SU(2) fermions at fillings 1/5, 4/5 and 11/10 of the n = 1 Landau level, with dipolar repulsion

Fermions with two degenerate flavours on the infinite plane are confined to the n = 1 Landau level, with ν particles per flux quantum. Lengths are in magnetic lengths. Parallel dipoles stand side by side in a frozen Gaussian transverse state with oscillator length 0.8. The net contact term is tuned to zero, and the rest falls as 1/r³. The pair potential is v(r) = (4/√π) ∫₀^∞ s² exp(−s²r²) ds/(1 + 1.28s²)^(3/2). The level's form factor is F = 1 − (1/2)x, with x = k². We bound ε, the least interaction energy per particle less the uniform mean field, over all flavour states, in this projected model.

Bounds are rounded outwards: lower ones and their terms down, and upper ones (the trial states' energies) up. Gaps and percentages come from the printed numbers.

The guiding centres Rⱼ have a structure factor s = ⟨|Σⱼ exp(ik·Rⱼ)|²⟩/N ≥ 0, averaged over angles and without the mean density's peak. Write x = k² and [f] = ∫s f exp(−x/2) dx. A particle has on average aₘ = 2ν − 2(−1)ᵐ + [Lₘ] ≥ 0 partners of relative angular momentum m, with Laguerre's Lₘ(x). Swapping a pair's flavours gives −(−1)ᵐ, so the SU(2) generators' structure factor, also nonnegative, has moments [Lₘ]′ = 3 − (3/2)aₘ for even m and −3 + (1/2)aₘ for odd m. Pairs of holes can't be negative in number either, so aₘ ≥ 12 − 12/ν for odd m and 4 − 4/ν for even m. With U = (1 − (1/2)x)² v̂/(4π), ε = ε₀ + [U]/2, where ε₀ = −½∫U exp(−x/2) dx = −0.13189, rounded down. Since s ≥ 0, any W ≤ U has [W] ≤ [U], and any Y ≥ 0 has [Y] ≥ 0. A certificate is a W whose moment the constraints bound from below. Interval arithmetic proves each inequality for all x > 0.

ν = 1/5.
W = 0.06585L₀ + 0.0172L₁ + 0.046L₂ + 0.011L₃ = 0.14005 − 0.1422x + 0.079x²/2 − 0.011x³/6 ≤ U
Y = 0.0001L₀ ≥ 0

x | 0.5 | 1 | 1.8 | 4 | 7.6 | 10 | 15
U | 0.1471 | 0.0517 | 0.0016 | 0.1045 | 0.5367 | 0.8962 | 1.725
W | 0.0786 | 0.0355 | 0.0014 | 0.0859 | 0.5361 | 0.8347 | 0.7071
Y | 0.0001 | 0.0001 | 0.0001 | 0.0001 | 0.0001 | 0.0001 | 0.0001

So [W] − [Y]′ = 0.167 − 0.2801ν + 0.066a₀ + 0.0172a₁ + 0.046a₂ + 0.011a₃, and ε ≥ −0.13189 + 0.05549 = −0.07640.

ν = 4/5.
W = 0.0217L₀ + 0.022L₂ + 0.0004L₅ = 0.0441 − 0.046x + 0.026x²/2 − 0.004x³/6 + 0.002x⁴/24 − 0.0004x⁵/120 ≤ U

x | 0.5 | 1 | 2 | 4 | 7.2 | 10 | 15.2
U | 0.1471 | 0.0517 | 0 | 0.1045 | 0.4808 | 0.8962 | 1.760
W | 0.0243 | 0.0105 | −7×10⁻⁶ | 0.0434 | 0.2974 | 0.7174 | 1.751

So [W] = 0.0866 − 0.0882ν + 0.0217a₀ + 0.022a₂ + 0.0004a₅, and ε ≥ −0.13189 + 0.00802 = −0.12387.

ν = 11/10.
W = 0.02078L₀ + 0.02095L₂ + 0.00023L₅ = 0.04196 − 0.04305x + 0.02325x²/2 − 0.0023x³/6 + 0.00115x⁴/24 − 0.00023x⁵/120 ≤ U

x | 0.5 | 1 | 1.4 | 2 | 4 | 7.5 | 10 | 16.7
U | 0.1471 | 0.0517 | 0.0162 | 0 | 0.1045 | 0.5226 | 0.8962 | 2.021
W | 0.0233 | 0.0102 | 0.0036 | −1×10⁻⁶ | 0.0415 | 0.3174 | 0.6781 | 2.017

So [W] ≥ 0.00611 + 0.02078(a₀ − 4/11) + 0.02095(a₂ − 4/11) + 0.00023(a₅ − 12/11), and ε ≥ −0.13189 + 0.00305 = −0.12884.

Upper bounds come from Hartree–Fock states with full flavours and one partly filled. Uniform occupation f of a flavour gives its particles fε₀. Each crystal starts as named and is iterated towards self-consistency, which changes its pattern where marked. Two crystals that converged poorly are left out.

State | ν = 1/5 | ν = 4/5 | ν = 11/10
uniform occupation | −0.0263 | −0.1055 | −0.1210
stripes | −0.0542 (period 5.1) | −0.1124 (period 5.1) | −0.1229 (period 6)
triangular Wigner crystal | −0.0631 | −0.1147 (of holes) | −0.1234
triangular crystal of 2-particle bubbles | – | – | −0.1233 (relaxed to a honeycomb)

Optimized lower bounds follow, first from the pair constraints up to a given m, and last with one group of them left out.

Constraints | ν = 1/5 | ν = 4/5 | ν = 11/10 | Time
s ≥ 0 alone | −0.1319 | −0.1319 | −0.1319 | –
m ≤ 1 | −0.1319 | −0.1319 | −0.1319 | 0.02 s
m ≤ 3 | −0.0761 | −0.1250 | −0.1302 | 0.08 s
m ≤ 5 | −0.0698 | −0.1239 | −0.1289 | 0.08 s
m ≤ 7 | −0.0691 | −0.1238 | −0.1289 | 0.08 s
m ≤ 11 | −0.0690 | −0.1237 | −0.1289 | 0.1 s
m ≤ 15 | −0.0690 | −0.1237 | −0.1289 | 0.2 s
m ≤ 19 | −0.0689 | −0.1235 | −0.1289 | 0.2 s
m ≤ 19 without aₘ ≥ 0 | −0.1319 | −0.1319 | −0.1289 | –
m ≤ 19 without the flavour channel | −0.0689 | −0.1237 | −0.1289 | –
m ≤ 19 without hole pairs | – | – | −0.1319 | –

With gaps relative to the best trial energy:
At ν = 1/5, −0.0689 ≤ ε ≤ −0.0631 (9.2%); at maximal polarization, the pair constraints of the one partly filled flavour give no better bound.
At ν = 4/5, −0.1235 ≤ ε ≤ −0.1147 (7.7%); at maximal polarization, the pair constraints of the one partly filled flavour give ε ≥ −0.1162.
At ν = 11/10, −0.12884 ≤ ε ≤ −0.1234 (4.4%); at maximal polarization, the pair constraints of the one partly filled flavour give ε ≥ −0.1236.

The first amplitudes at the relaxations' optima are uncertified, and 0 means under 0.0005.

m | 0 | 1 | 2 | 3 | 4 | 5 | 6 | 7
pseudopotential Vₘ | 0.140 | 0.0686 | 0.0875 | 0.0418 | 0.0245 | 0.0162 | 0.0117 | 0.00888
ν = 1/5: aₘ with pair constraints | 0 | 0 | 0 | 0 | 0 | 0 | 0 | 0
in the best trial state | 0 | 0.01 | 0 | 0.17 | 0 | 0.71 | 0 | 1.39
ν = 4/5: aₘ with pair constraints | 0 | 3.07 | 0 | 1.03 | 3.93 | 0.40 | 0.08 | 4.77
in the best trial state | 0 | 3.00 | 0 | 3.04 | 0 | 3.18 | 0 | 3.35
ν = 11/10: aₘ with pair constraints | 0.36 | 3.99 | 0.36 | 2.93 | 2.95 | 1.09 | 1.43 | 5.72